Quantum Max Cut on a 4-regular graph with 10 vertices and 20 edges, with weights

On 10 qubits, hᵢⱼ = (1 − SWAPᵢⱼ)/2 projects on a singlet. Bound the top eigenvalue λ of Σ w hᵢⱼ over the 20 edges:
w = 3 on 1–5, 1–10, 6–7, 7–8
w = 2 on 1–2, 1–7, 2–4, 2–9, 3–4, 3–7, 3–9, 5–6, 5–10, 6–8, 8–10
w = 1 on 2–3, 4–5, 4–6, 8–9, 9–10

Bounds are rounded outwards (lower ones down, upper ones up). Percentages come from the printed bounds, and the share of λ that the matching achieves is rounded down.

Any state's score bounds λ from below. A maximum cut, {1,4,6,8,9} | {2,3,5,7,10}, misses 2–3, 3–7, 4–6, 5–10, 6–8, 8–9, and scores 30/2 as a product state. Singlets on the matching 1–10, 2–4, 3–9, 5–6, 7–8 leave 1/4 on the other edges, and score 12 + 27/4 = 18.75.

From above, a star of d edges has Σh ≤ (d+1)/2, so the positive parts of 2⟨h⟩ − 1 form a fractional matching. Its dual, yᵢ + yⱼ ≥ w with y = 2 on {1,2,3,7} and 1 on {5,6,8,10} (0 elsewhere), gives λ ≤ (39 + 12)/2 = 25.5.

Squares of Hermitian operators are nonnegative, and expand by h² = h and {hᵢⱼ, hᵢₖ} = (hᵢⱼ + hᵢₖ − hⱼₖ)/2. Images are under the 4 symmetries generated by (1 7)(2 3)(5 6)(8 10) and (1 7)(2 3)(4 9)(5 8)(6 10).
  (6 − 2(h₁,₂ + h₁,₇) − 3(h₁,₅ + h₁,₁₀))² = 36 − 12(h₁,₂ + h₁,₇) − 16.5(h₁,₅ + h₁,₁₀) − 3(h₂,₅ + h₂,₁₀ + h₅,₇ + h₇,₁₀) − 2h₂,₇ − 4.5h₅,₁₀, weight 25, 2 images
  (9 − 3h₁,₂ − 5(h₂,₄ + h₂,₉))² = 81 − 30h₁,₂ − 45(h₂,₄ + h₂,₉) − 7.5(h₁,₄ + h₁,₉) − 12.5h₄,₉, weight 10, 2 images
  (4 − 2h₁,₅ − 3h₅,₆ − h₅,₁₀)² = 16 − 8h₁,₅ − 10.5h₅,₆ − 4.5h₅,₁₀ − 3h₁,₆ − h₁,₁₀ − 1.5h₆,₁₀, weight 14, 4 images
  (3 − 2(h₁,₅ + h₁,₁₀ + h₅,₁₀))² = 9 − 6(h₁,₅ + h₁,₁₀ + h₅,₁₀), weight 60, 2 images
  (3 − 2(h₂,₃ + h₂,₄ + h₃,₄))² = 9 − 6(h₂,₃ + h₂,₄ + h₃,₄), weight 25, 2 images
  (3 − 2(h₄,₅ + h₄,₆ + h₅,₆))² = 9 − 6(h₄,₅ + h₄,₆ + h₅,₆), weight 50, 2 images
The weighted sum is ≥ 0, with constant 2×25×36 + 2×10×81 + 4×14×16 + 2×60×9 + 2×25×9 + 2×50×9 = 6746. Dropping non-edges, each coefficient of −h should reach 300w:
  1–2, 3–7: 25×12 + 10×30 = 600
  1–5, 1–10, 6–7, 7–8: 25×16.5 + 14×8 + 14×1 + 60×6 = 898.5, short by 1.5 each
  1–7: 2×25×12 = 600
  2–3: 2×25×6 = 300
  2–4, 2–9, 3–4, 3–9: 10×45 + 25×6 = 600
  4–5, 4–6, 8–9, 9–10: 50×6 = 300
  5–6, 8–10: 2×14×10.5 + 50×6 = 594, short by 6 each
  5–10, 6–8: 25×4.5 + 2×14×4.5 + 60×6 = 598.5, short by 1.5 each
Since h ≤ 1, λ ≤ (6746 + 21)/300 < 22.5567.

Diagonalization certifies 21.12543 ≤ λ ≤ 21.12544. Measured from the lower end, the stars are 21% off and these squares 6.8%. At level k of a hierarchy, a semidefinite program finds the best sum of squares of degree-k polynomials in Paulis or swaps:
  Pauli level 1 (16 moments): λ ≤ 27.7733, 31% off
  swap level 1 (194 moments): λ ≤ 21.4277, 1.4% off
  Pauli level 2 (194 moments, 0.1 s): λ ≤ 21.2330, 0.51% off
  swap level 1 plus products of two edges (995 moments, 2 s): λ ≤ 21.12544, <0.001% off

Uncertified ⟨h⟩ at swap level 1 (in brackets, the top eigenstate), for one edge of each symmetry class: 0.48 (0.39) on 1–2, 0.63 (0.63) on 1–5, 0.53 (0.59) on 1–7, 0.07 (0.03) on 2–3, 0.70 (0.73) on 2–4, 0.33 (0.29) on 4–5, 0.77 (0.79) on 5–6, 0.19 (0.15) on 5–10. The relaxation puts 12.003 on the 36 pairs within {1…8,10}, where a total spin ≥ 1/2 allows (9 − 1)(9 + 3)/8 = 12. That constraint with its symmetry images gains almost nothing.

Total spin 5 scores 0. For each lower total spin S, the top eigenvalue, and its bound from swap level 1 with ⟨hS²⟩ = S(S+1)⟨h⟩ imposed:
  S = 4, irrep [9,1], dimension 10 − 1 = 9: x/2 ≈ 7.550, where x² − 20x + 74 = 0; bound 7.550
  S = 3, irrep [8,2], dimension 45 − 10 = 35: 12.932; bound 13.410
  S = 2, irrep [7,3], dimension 120 − 45 = 75: 17.033; bound 17.704
  S = 1, irrep [6,4], dimension 210 − 120 = 90: 19.496; bound 20.322
  S = 0, irrep [5,5], dimension 252 − 210 = 42: 21.125; bound 21.380
Only S = 0 has a bound reaching λ.

By the printed squares alone, the matching achieves 18.75/22.5567 ≥ 83.1% of λ.